Onsager's bound for 37 ions in a round harmonic trap

37 classical point ions move in three dimensions, each of charge q = 1. A pair at distance r has the energy qq′/r, and the trap gives each particle ρ²/2, where ρ is its distance from the centre. Enclose the lowest energy E₀.

Bounds are rounded outwards (lower ones down, upper ones up). Gaps come from the printed bounds.

Onsager's idea is to smear each charge over a ball of radius a. By Newton's theorem that can only lower the repulsions, and it adds the self-energy 3q²/(5a). The result is a charged fluid, whose energy is convex in its density, so it can't lie below the fluid's equilibrium.

The fluid. A layer that encloses the charge y balances at ρ³ = y, and adds (3/2)(y²)^(1/3) per unit charge, whose integral is 0.9(y⁵)^(1/3). Here y runs from 0 to 37, so ρ runs from 0 to 3.3322 and the energy is 369.753.

Smearing also raises a particle's trap energy by (3/10)qa². The two costs are least at a³ = q, when the ball has the fluid's density, and then total 0.9q²/a. So a = 1, and with the unrounded a each particle costs 0.9. Subtracting 33.300 gives E₀ ≥ 336.453.

The best of 300 numerical descents gives 336.453 ≤ E₀ ≤ 337.096. Its particles lie at these ρ:
fluid | crystal | 2a | median distance to the nearest particle
0.00–3.33 | 6 at 1.19–1.23, 31 at 2.56–2.70 | 2.00 | 1.64

Overlapping balls account for 13.2% of the gap (uncertified, from unrounded values): 120 pairs within 2.00, the closest at 1.62. The rest is the smeared crystal's energy above the fluid's. Relative to the correlation energy, 32.66, by which the crystal undercuts the 369.753 of the fluid, the gap is 2.0%. Other shapes, each at its best size, do no better:
smearing | lower bound | gap
hollow spheres | 334.79 | 7.1%
Gaussian clouds | 335.32 | 5.4%

By the virial theorem the trap holds a third of E₀, so in any ground state its energy is between 112.151 and 112.366, and the root-mean-square ρ between 2.4621 and 2.4646.